Band bottom of a base-centred orthorhombic array of quantum dots with space group Cmcm

A particle in the infinite continuum has H = −∇²/(4π²) + V. The cell is spanned by perpendicular vectors of lengths 1, 0.8 and 1.25, with the extra translation (1/2, 1/2, 0). With centres in fractional coordinates, V = −6 in balls of radius 0.21 centred at (0, 0.4, 3/4) and (0, 0.6, 1/4); and V = 0 elsewhere. Bound its least energy E₀.

Bounds are rounded outwards (lower ones down, upper ones up), and each term in a sum's upper bound is rounded up. Percentage widths come from the printed numbers.

The balls fill f = 4×(4π/3)×0.21³ ≈ 0.15517 of the cell. So ⟨V⟩ ≈ −0.93102, its variance is σ² ≈ 4.719, and −6 ≤ E₀ ≤ −0.93. Wave vectors are listed in the reciprocal basis, so exp(2πi G·r) is periodic for integers G = (h, j, l) with h + j even, and |G|² = h² + 1.5625j² + 0.64l². The ground state is periodic, and every wave but the constant has kinetic energy t = |G|² ≥ 0.64. Temple's bound fails, since 0.64 − 6 doesn't exceed ⟨V⟩. Capping all those t at 0.64 lowers H to 0.64 + V minus 0.64 times the projector on the constant. So E is a lower bound if 0.64 + V − E is positive, with harmonic mean at least 0.64. At E = −5.47 that mean is 1/(0.15517/0.11 + 0.84483/6.11) ≈ 0.646.

The Fourier coefficients are V(G) = V f F S, where F = 3(sin x − x cos x)/x³ at x = 2π|G| × radius, and S is the mean of exp(−2πi G·r) over the centres. Let w sum |V(G)|² over a set of equivalent G, so that by Parseval the w total σ². Among the first shells, it vanishes for (0, 0, 1), (2, 0, 1) and (0, 0, 3). Off the constant, H ≥ t − 6, so by the Schur complement any E below −5.36 with Σ w/(t − 6 − E) ≤ ⟨V⟩ − E is a lower bound. Try E = −5.37, with F and w calculated from unrounded values:

G | count | t | x | F | S | w | w/(t − 0.63) ≤
(0, 0, 2) | 2 | 2.56 | 2.11 | 0.620 | −1 | 0.6657 | 0.345
(1, 1, 0) | 4 | 2.5625 | 2.11 | 0.619 | −0.809 | 0.8705 | 0.451
(1, 1, 1) | 8 | 3.2025 | 2.36 | 0.543 | 0.588 | 0.7056 | 0.275
(2, 0, 0) | 2 | 4 | 2.64 | 0.456 | 1 | 0.3607 | 0.108
(1, 1, 2) | 8 | 5.1225 | 2.99 | 0.350 | 0.809 | 0.5552 | 0.124

The remaining 1.56, or 33% of σ², has t ≥ 6.25 and adds at most 0.278. The total, 1.581, is under ⟨V⟩ − E ≥ 4.438, so E₀ ≥ −5.37, which beats −5.47.

In real space, cut out a ball of radius 0.32 around each dot, with a free (Neumann) wall, which can only lower the energy. These don't overlap, and H ≥ 0 between them. At E = −3.15 the radial solution sin(qr)/r has q ≈ 10.607, no node, and u′/u ≈ −12.94 at r = 0.21. The outer solution, with decay rate 11.15 and no slope at the wall, has the lower value −12.95 there. Joined, they make a positive u with Hu ≥ Eu, so E₀ ≥ −3.15, which is better than −5.37.

Now keep all waves below t = Λ, and write [g] for a function's matrix in them. Schur's bound subtracts ([V²] − [V]²)/(Λ − 6 − E) from [V]. Capping the kinetic energy at Λ replaces [V] by [1/(Λ + V − E)]⁻¹ − Λ + E, since a positive g is at least [1/g]⁻¹. Either way, E is a lower bound if t plus that matrix has no eigenvalue below E.

waves | Λ | Ritz (upper) | Schur | capped | width/(⟨V⟩ − E₀) | time
1 | 0.640 | −0.93 | −6.25 | −5.47 | 225% | 5 ms
17 | 4 | −1.99 | −4.81 | −3.55 | 77% | 7 ms
43 | 8.32 | −2.81 | −3.41 | −3.14 | 16% | 19 ms
157 | 17.6 | −2.916 | −3.038 | −3.014 | 4.9% | 43 ms
399 | 33.3 | −2.943 | −2.979 | −2.976 | 1.6% | 0.3 s
979 | 61.6 | −2.949 | −2.963 | −2.962 | 0.64% | 3.0 s

So −2.962 ≤ E₀ ≤ −2.949. The table's percentages take ⟨V⟩ − E₀ as 2.01798. From 157 waves on, the width falls about as Λ^−1.6. The Ritz state has kinetic energy 1.9, and 80% of its weight in the balls, which fill 16%.

Second-order perturbation theory has Σw/t ≈ 0.260 + 0.340 + 0.220 + 0.090 + 0.108, plus at most 0.250. Its energy, in [−2.20, −1.94], is provably too high.

At other strengths:

V scaled by | ⟨V⟩ | capped, one wave | E₀ from 399 waves
−1 | 0.93 | 0.09 | [0.409, 0.419]
0.25 | −0.23 | −1.01 | [−0.324, −0.321]
1 | −0.93 | −5.47 | [−2.976, −2.943]
4 | −3.72 | −23.47 | [−19.91, −19.72]